Casimir bounds for V₆ as a triangle with a dangling site on each vertex

All 6 sites are V⁴⁺ (s = 1/2). H = Σ J Sᵢ·Sⱼ over 6 bonds (model values, cm⁻¹):
J = 120 on 1–2, 1–3, 1–4, 2–3, 2–5, 3–6
Bound E₀, the lowest of its 64 energies, by splitting H into solvable pieces.

Bounds are rounded outwards (lower ones down, upper ones up). Gaps, the slack and its shares come from the printed numbers.

If H is a sum of pieces, E₀ is at least the sum of their lowest eigenvalues. S(A) sums the spins on the sites A, so S(A)² = Σ s(s+1) + 2Σ Sᵢ·Sⱼ. Two such spins of sizes a and b, coupled to c (written a ⊗ b → c), have S(A)·S(B) = [c(c+1) − a(a+1) − b(b+1)]/2. Images are under the 6 symmetries generated by (2 3)(5 6) and (1 2)(4 5).

Minimizing each bond, E₀ ≥ −6×120×(1/2)×(1/2 + 1) = −540. That would need S₁·S(2,3,4) = −3×0.75 = −2.25, below its minimum −1.25.

A star is a site with some of its neighbours. A linear program shares the couplings among stars:
  60 S₁·S(2,4) ≥ −60×(1/2)×(1 + 1) = −60; likewise S₁·S(3,4), S₂·S(1,5), S₂·S(3,5), S₃·S(1,6) and S₃·S(2,6)
Pairs in several pieces get their full J: 2×60 = 120 on 1–2, 1–4 (and pairs equivalent by symmetry). So E₀ ≥ −6×60 = −360. Triangles such as S(1,2,3)² gain nothing.

S(A)², S(B)² and S(A)·S(B) commute, so mixed pieces are solvable too, bonded or not:
  48 S₁·S(2,3,4) + 8 S(2,3,4)² is least at 1/2 ⊗ 3/2 → 1: 48×(−1.25) + 8×3.75 = −30 [3 images]
  −16 S₄·S(2,3) + 4 S(2,3)² is least at 1/2 ⊗ 1 → 3/2: −16×0.5 + 4×2 = 0 [3 images]
  72 S₁·S₄ ≥ −72×(1/2)×(1/2 + 1) = −54; likewise S₂·S₅ and S₃·S₆
Pairs in several pieces get their full J: 2×48 + 16 + 8 = 120 on 1–2; 72 + 48 = 120 on 1–4; 16 − 16 = 0 on 1–5 (and pairs equivalent by symmetry). Subtract the squares' s(s+1) terms, 96×0.75 = 72. So E₀ ≥ −3×30 − 3×54 − 72 = −324.

Any state's mean energy bounds E₀ from above. A collinear state with 2, 3, 4 down frustrates 2–3 and gives −5×30 + 30 = −120. In a coupled state Sᵢ acts as gᵢS(A) (projection theorem), with g = 1 at first. Joining A to B adds the energy K times the product S(A)·S(B), where K = Σ J gᵢgⱼ over the bonds between them:
  Align S(1,6) to 1: g = 1/2.
  Align S(3,4) to 1: g = 1/2.
  S₂ with S₅, 1/2 ⊗ 1/2 → 0: product (0 − 0.75 − 0.75)/2 = −0.75, K = 120, energy −90.
  S(1,6) with S(3,4), 1 ⊗ 1 → 0: product (0 − 2 − 2)/2 = −2, K = 3×120×(1/2)×(1/2) = 90, energy −180.
So E₀ ≤ −90 − 180 = −270, with S = 0.

method | certified E₀ | relative gap to −299.999
6 bonds | ≥ −540.00 | 80%
+ 12 stars | ≥ −360.00 | 20%
+ 1 triangle | ≥ −360.00 | 20%
9 pieces as above | ≥ −324.00 | 8.0%
SDP, ⟨O†O⟩ ≥ 0 for O linear in the spins (4 moments, <0.1 s) | ≥ −405.01 | 35%
SDP, O quadratic (14 moments, <0.1 s) | ≥ −300.001 | <0.001%
collinear | ≤ −120.00 | 60%
coupled | ≤ −270.00 | 10%
diagonalization (blocks ≤ 9, <0.1 s) | −300.001 to −299.999 | 0

Uncertified ⟨Sᵢ·Sⱼ⟩, averaged over images, in the ground state (coupled state in brackets): −0.150 (−0.167) on 1–2, −0.683 (−0.583) on 1–4. The last split's slack, −299.999 + 324 = 24.001, divides among its pieces by how far their means in that state (from unrounded correlations) exceed their minima:
piece | mean | minimum | share with images
72 S₁·S₄ | −49.2 | −54 | 60%
48 S₁·S(2,3,4) + 8 S(2,3,4)² | −27.87 | −30 | 27%
−16 S₄·S(2,3) + 4 S(2,3)² | 1.07 | 0 | 13%

Diagonalization finds S = 0 for the ground state. It puts other total spins, led by 1, above −211.74, so at least 88.259 cm⁻¹ higher.